Density-matrix bounds for singlet MgBe as the orbital space grows

The bond length is set to 3.06 Å. H(M) is the Coulomb Hamiltonian of 4 electrons in the 2 highest filled orbitals of restricted Hartree–Fock/def2-SVP and the first M − 2 of their MP2 natural virtual orbitals, with 6 inner orbitals (4 a₁, 1 b₁, 1 b₂) kept full. This finite model is defined by its integrals in double precision, and its lower bounds say nothing about the continuum.

Orbitals (C2v labels; main atomic weights; outer means beyond the valence shells):
1 (a₁): σ; Be 2s 70%, Mg 3s 27%
2 (a₁): σ*; Mg 3s 69%, Be 2s 27%
3 (a₁): σ; Be 2p 58%, Mg 3p 39%
4 (b₁), 5 (b₂): π; Be 2p 83%, Mg 3p 16%
6 (b₁), 7 (b₂): π*; Mg 3p 81%, Be 2p 17%
8 (a₁): σ*; Mg 3p 56%, Be 2p 38%
9 (a₁): outer Be sσ
10 (a₁): outer Mg sσ
11 (b₁), 12 (b₂): outer Mg dπ
13 (a₁): outer Mg dσ
14 (a₁), 15 (a₂): outer Mg dδ

E(M) is its lowest singlet eigenvalue, in millihartree (mEh) from the Hartree–Fock determinant Φ, at −214.0811 hartree. How tight are the lower bounds at M = 3, 5, 7, 8, 10, 12 and 15, and does a bound for one space hold in the next?

Energy bounds are rounded outwards (lower ones down, upper ones up), and the tabulated MP2, CCSD and CCSD(T) energies towards E. The gaps and percentages that follow come from the printed numbers, and are rounded up where marked ≤.

⟨H⟩ is linear in the one- and two-electron density matrices (the moments), so its minimum under conditions that every state obeys is a lower bound, here certified in interval arithmetic. The minimizing moments are called the optimum. With annihilators a, occupations n = a†a and their total N, ⟨B†B⟩ ≥ 0 for any linear combination B of monomials aa (D), a†a† (Q) or a†a (G). For aaa (T1) or a†aa (T2), the three-electron terms cancel in ⟨B†B + BB†⟩ ≥ 0. The moments are spin-invariant, and obey the sum rules ⟨X(N − 4)⟩ = ⟨XS_z⟩ = 0 for X = 1 or a†a.

The MP2 occupations of orbitals 3 to 15 are 0.031, 0.017, 0.017, 0.015, 0.015, 0.0097, 0.0031, 0.0028, 0.0016, 0.0016, 0.0012, 0.00091, 0.00091. Full CI gives the trial states Ψ, which are numerically exact.
M | determinants | totally symmetric singlet functions | distinct moments | E ≤
3 | C(3,2)² = 9 | 6 | 33 | −14.7604
5 | C(5,2)² = 100 | 19 | 76 | −35.6581
7 | C(7,2)² = 441 | 60 | 209 | −61.6753
8 | C(8,2)² = 784 | 104 | 352 | −72.0200
10 | C(10,2)² = 2,025 | 273 | 890 | −76.5804
12 | C(12,2)² = 4,356 | 504 | 1,599 | −78.54
15 | C(15,2)² = 11,025 | 1,185 | 3,687 | −79.87

Lower bounds, each with its gap over the correlation energy −E(M) and its seconds (– was not run):
M | DQ | DQG | DQG+T1 | DQG+T1+T2
3 | −14.7605 (≤ 0.00068%, 0.01) | −14.7605 (≤ 0.00068%, 0.02) | −14.7605 (≤ 0.00068%, 0.02) | −14.7605 (≤ 0.00068%, 0.03)
5 | −51.32 (44%, 0.03) | −37.85 (6.1%, 0.06) | −36.122 (1.3%, 0.07) | −35.6620 (0.011%, 0.2)
7 | −132.9 (115%, 0.05) | −67.83 (10%, 0.09) | −66.06 (7.1%, 0.2) | −61.7752 (0.16%, 1.4)
8 | −160.4 (123%, 0.2) | −76.19 (5.8%, 0.3) | −75.43 (4.7%, 0.6) | −72.1450 (0.17%, 3.1)
10 | −170.1 (122%, 0.6) | −80.41 (5.0%, 0.9) | −80.11 (4.6%, 1.8) | −76.7347 (0.20%, 16)
12 | −172.6 (120%, 2.0) | −82.45 (5.0%, 2.9) | −82.21 (4.7%, 7.2) | –
15 | −174.3 (118%, 23) | −83.60 (4.7%, 39) | – | –
At M = 3 there are only two holes, for which Q is exact.

At M = 5 (moments are uncertified), the DQG optimum violates T1, for example on orbitals 1 [σ], 2 [σ*] and 3 [σ]. Take B₁ = a₂↑a₁↓a₁↑, B₂ = a₂↓a₂↑a₁↑, B₃ = a₃↓a₃↑a₁↑ and B₄ = a₃↓a₃↑a₂↑ (braces are anticommutators).
rounded mean of | Ψ | DQG
{B₁†, B₁} = n₁↑n₁↓n₂↑ + (1−n₁↑)(1−n₁↓)(1−n₂↑) = 1 − n₁↑ − n₁↓ − n₂↑ + n₁↑n₁↓ + n₁↑n₂↑ + n₁↓n₂↑ | 0.9053 | 0.9077
{B₂†, B₂} = n₁↑n₂↑n₂↓ + (1−n₁↑)(1−n₂↑)(1−n₂↓) | 0.9048 | 0.9062
{B₃†, B₃} = n₁↑n₃↑n₃↓ + (1−n₁↑)(1−n₃↑)(1−n₃↓) | 0.0691 | 0.0649
{B₄†, B₄} = n₂↑n₃↑n₃↓ + (1−n₂↑)(1−n₃↑)(1−n₃↓) | 0.0242 | 0.0262
{B₁†, B₂} = −[n₁↑n₂↑ − (1−n₁↑)(1−n₂↑)]a†₁↓a₂↓ = (1 − n₁↑ − n₂↑)a†₁↓a₂↓ | −0.0005 | −0.0011
{B₁†, B₃} = [n₁↑ + (1−n₁↑)]a†₁↓a†₂↑a₃↓a₃↑ = a†₁↓a†₂↑a₃↓a₃↑ | 0.0239 | 0.0131
{B₁†, B₄} = [n₂↑ + (1−n₂↑)]a†₁↑a†₁↓a₃↓a₃↑ = a†₁↑a†₁↓a₃↓a₃↑ | −0.0755 | −0.1014
{B₂†, B₃} = [n₁↑ + (1−n₁↑)]a†₂↑a†₂↓a₃↓a₃↑ = a†₂↑a†₂↓a₃↓a₃↑ | −0.1695 | −0.1683
{B₂†, B₄} = −[n₂↑ + (1−n₂↑)]a†₁↑a†₂↓a₃↓a₃↑ = −a†₁↑a†₂↓a₃↓a₃↑ | 0.0239 | 0.0131
{B₃†, B₄} = [n₃↑n₃↓ − (1−n₃↑)(1−n₃↓)]a†₁↑a₂↑ = −(1 − n₃↑ − n₃↓)a†₁↑a₂↑ | 0.0183 | 0.0247
For B = B₁ − B₂ − 4B₃ + 6B₄, the last column gives ⟨B†B + BB†⟩ = 0.9077 + 0.9062 + 16×0.0649 + 36×0.0262 + 2×0.0011 − 8×0.0131 − 12×0.1014 − 8×0.1683 − 12×0.0131 − 48×0.0247 = −0.2131, against 0.1695 in Ψ. Alone, this 4×4 block gives E ≥ −37.204, closing 29% of the gap.

At M = 5, the DQG optimum violates T2, for example on orbitals 1 [σ], 2 [σ*] and 3 [σ]. Take B₁ = a†₃↓a₂↑a₁↑, B₂ = a†₁↓a₃↑a₂↑ and B₃ = a†₁↓a₃↑a₁↑.
rounded mean of | Ψ | DQG
{B₁†, B₁} = n₁↑n₂↑(1−n₃↓) + (1−n₁↑)(1−n₂↑)n₃↓ = n₃↓ + n₁↑n₂↑ − n₁↑n₃↓ − n₂↑n₃↓ | 0.904 | 0.906
{B₂†, B₂} = (1−n₁↓)n₂↑n₃↑ + n₁↓(1−n₂↑)(1−n₃↑) | 0.014 | 0.018
{B₃†, B₃} = n₁↑(1−n₁↓)n₃↑ + (1−n₁↑)n₁↓(1−n₃↑) | 0.011 | 0.009
{B₁†, B₂} = [n₂↑ + (1−n₂↑)]a†₁↑a†₁↓a₃↓a₃↑ = a†₁↑a†₁↓a₃↓a₃↑ | −0.075 | −0.101
{B₁†, B₃} = [n₁↑ + (1−n₁↑)]a†₁↓a†₂↑a₃↓a₃↑ = a†₁↓a†₂↑a₃↓a₃↑ | 0.024 | 0.013
{B₂†, B₃} = [(1−n₁↓)n₃↑ − n₁↓(1−n₃↑)]a†₂↑a₁↑ = −(n₁↓ − n₃↑)a†₂↑a₁↑ | 0.006 | 0.012
For B = B₁ + 6B₂ − 6B₃, the last column gives ⟨B†B + BB†⟩ = 0.906 + 36×0.018 + 36×0.009 − 12×0.101 − 12×0.013 − 72×0.012 = −0.354, against 0.184 in Ψ. Alone, this 3×3 block gives E ≥ −37.197, closing 30% of the gap.

At M = 7, the DQG optimum violates T1, for example on orbitals 1 [σ], 2 [σ*], 3 [σ] and 6, 7 [π*]. Take B₁ = a₆↓a₆↑a₃↑, B₂ = a₇↓a₇↑a₃↑, B₃ = a₃↑a₁↓a₁↑ and B₄ = a₃↑a₂↓a₂↑.
rounded mean of | Ψ | DQG
{B₁†, B₁} = n₃↑n₆↑n₆↓ + (1−n₃↑)(1−n₆↑)(1−n₆↓) = 1 − n₃↑ − n₆↑ − n₆↓ + n₃↑n₆↑ + n₃↑n₆↓ + n₆↑n₆↓ | 0.94004 | 0.92494
{B₂†, B₂} = n₃↑n₇↑n₇↓ + (1−n₃↑)(1−n₇↑)(1−n₇↓) | 0.94004 | 0.92494
{B₃†, B₃} = n₁↑n₁↓n₃↑ + (1−n₁↑)(1−n₁↓)(1−n₃↑) | 0.05518 | 0.05732
{B₄†, B₄} = n₂↑n₂↓n₃↑ + (1−n₂↑)(1−n₂↓)(1−n₃↑) | 0.04627 | 0.03465
{B₁†, B₂} = [n₃↑ + (1−n₃↑)]a†₆↑a†₆↓a₇↓a₇↑ = a†₆↑a†₆↓a₇↓a₇↑ | 0.01633 | 0.01712
{B₁†, B₃} = [n₃↑ + (1−n₃↑)]a†₆↑a†₆↓a₁↓a₁↑ = a†₆↑a†₆↓a₁↓a₁↑ | −0.03324 | −0.02634
{B₁†, B₄} = [n₃↑ + (1−n₃↑)]a†₆↑a†₆↓a₂↓a₂↑ = a†₆↑a†₆↓a₂↓a₂↑ | −0.10615 | −0.10702
{B₂†, B₃} = [n₃↑ + (1−n₃↑)]a†₇↑a†₇↓a₁↓a₁↑ = a†₇↑a†₇↓a₁↓a₁↑ | −0.03324 | −0.02634
{B₂†, B₄} = [n₃↑ + (1−n₃↑)]a†₇↑a†₇↓a₂↓a₂↑ = a†₇↑a†₇↓a₂↓a₂↑ | −0.10615 | −0.10702
{B₃†, B₄} = [n₃↑ + (1−n₃↑)]a†₁↑a†₁↓a₂↓a₂↑ = a†₁↑a†₁↓a₂↓a₂↑ | 0.03278 | 0.03022
For B = 2B₁ + 2B₂ − 8B₃ + 19B₄, the last column gives ⟨B†B + BB†⟩ = 4×0.92494 + 4×0.92494 + 64×0.05732 + 361×0.03465 + 8×0.01712 + 32×0.02634 − 76×0.10702 + 32×0.02634 − 76×0.10702 − 304×0.03022 = −0.05455, against 3.91339 in Ψ. Alone, this 4×4 block gains next to nothing.

At M = 7, the DQG optimum violates T2, for example on orbitals 1 [σ], 2 [σ*] and 3 [σ]. Take B₁ = a†₁↓a₃↑a₂↑ and B₂ = a†₃↓a₃↑a₂↑.
rounded mean of | Ψ | DQG
{B₁†, B₁} = (1−n₁↓)n₂↑n₃↑ + n₁↓(1−n₂↑)(1−n₃↑) = n₁↓ − n₁↓n₂↑ − n₁↓n₃↑ + n₂↑n₃↑ | 0.043 | 0.033
{B₂†, B₂} = n₂↑n₃↑(1−n₃↓) + (1−n₂↑)(1−n₃↑)n₃↓ | 0.000 | −0.001
{B₁†, B₂} = −[n₂↑n₃↑ − (1−n₂↑)(1−n₃↑)]a†₃↓a₁↓ = (1 − n₂↑ − n₃↑)a†₃↓a₁↓ | 0.002 | 0.012
The last column's −0.001 for B₂ is already impossible, and the cross term makes it worse. For B = B₁ − 2B₂, ⟨B†B + BB†⟩ = 0.033 − 4×0.001 − 4×0.012 = −0.019, against 0.035 in Ψ. Alone, this 2×2 block gives E ≥ −67.43, closing 6.5% of the gap.

The best bounds enclose the fall in E at each step. The last two columns name the first trial state that lies below the smaller space's lower bound.
step | at least | at most | undercuts DQG | undercuts DQ
3 → 5 | −14.7605 − (−35.6581) = 20.8976 | −14.7604 − (−35.6620) = 20.9016 | M = 5 | M = 5
5 → 7 | −35.6620 − (−61.6753) = 26.0133 | −35.6581 − (−61.7752) = 26.1171 | M = 7 | M = 7
7 → 8 | −61.7752 − (−72.0200) = 10.2448 | −61.6753 − (−72.1450) = 10.4697 | M = 8 | none here
8 → 10 | −72.1450 − (−76.5804) = 4.4354 | −72.0200 − (−76.7347) = 4.7147 | M = 10 | none here
10 → 12 | −76.7347 − (−78.54) = 1.8053 | −76.5804 − (−82.21) = 5.6296 | none here | none here
12 → 15 | −82.21 − (−79.87) = −2.34, but 0 since the spaces are nested | −78.54 − (−83.60) = 5.06 | none here | none here
So a bound does not carry over: the best one for M = 3, 5, 7, 8 or 10 is provably false in the next space.

Floating-point approximations, and the side of E(M) on which the bounds put them:
M | MP2 | CCSD | CCSD(T)
3 | −7.8 above | −14.7605 undecided | −14.7605 undecided
5 | −18.0 above | −35.482 above | −35.507 above
7 | −32.1 above | −61.30 above | −61.47 above
8 | −37.9 above | −71.29 above | −71.64 above
10 | −41.6 above | −75.63 above | −76.16 above
12 | −44.0 above | −77.22 above | −78.05 above
15 | −45.9 above | −78.35 above | −79.36 above
With all 19 virtual orbitals, MP2 gives −47.3.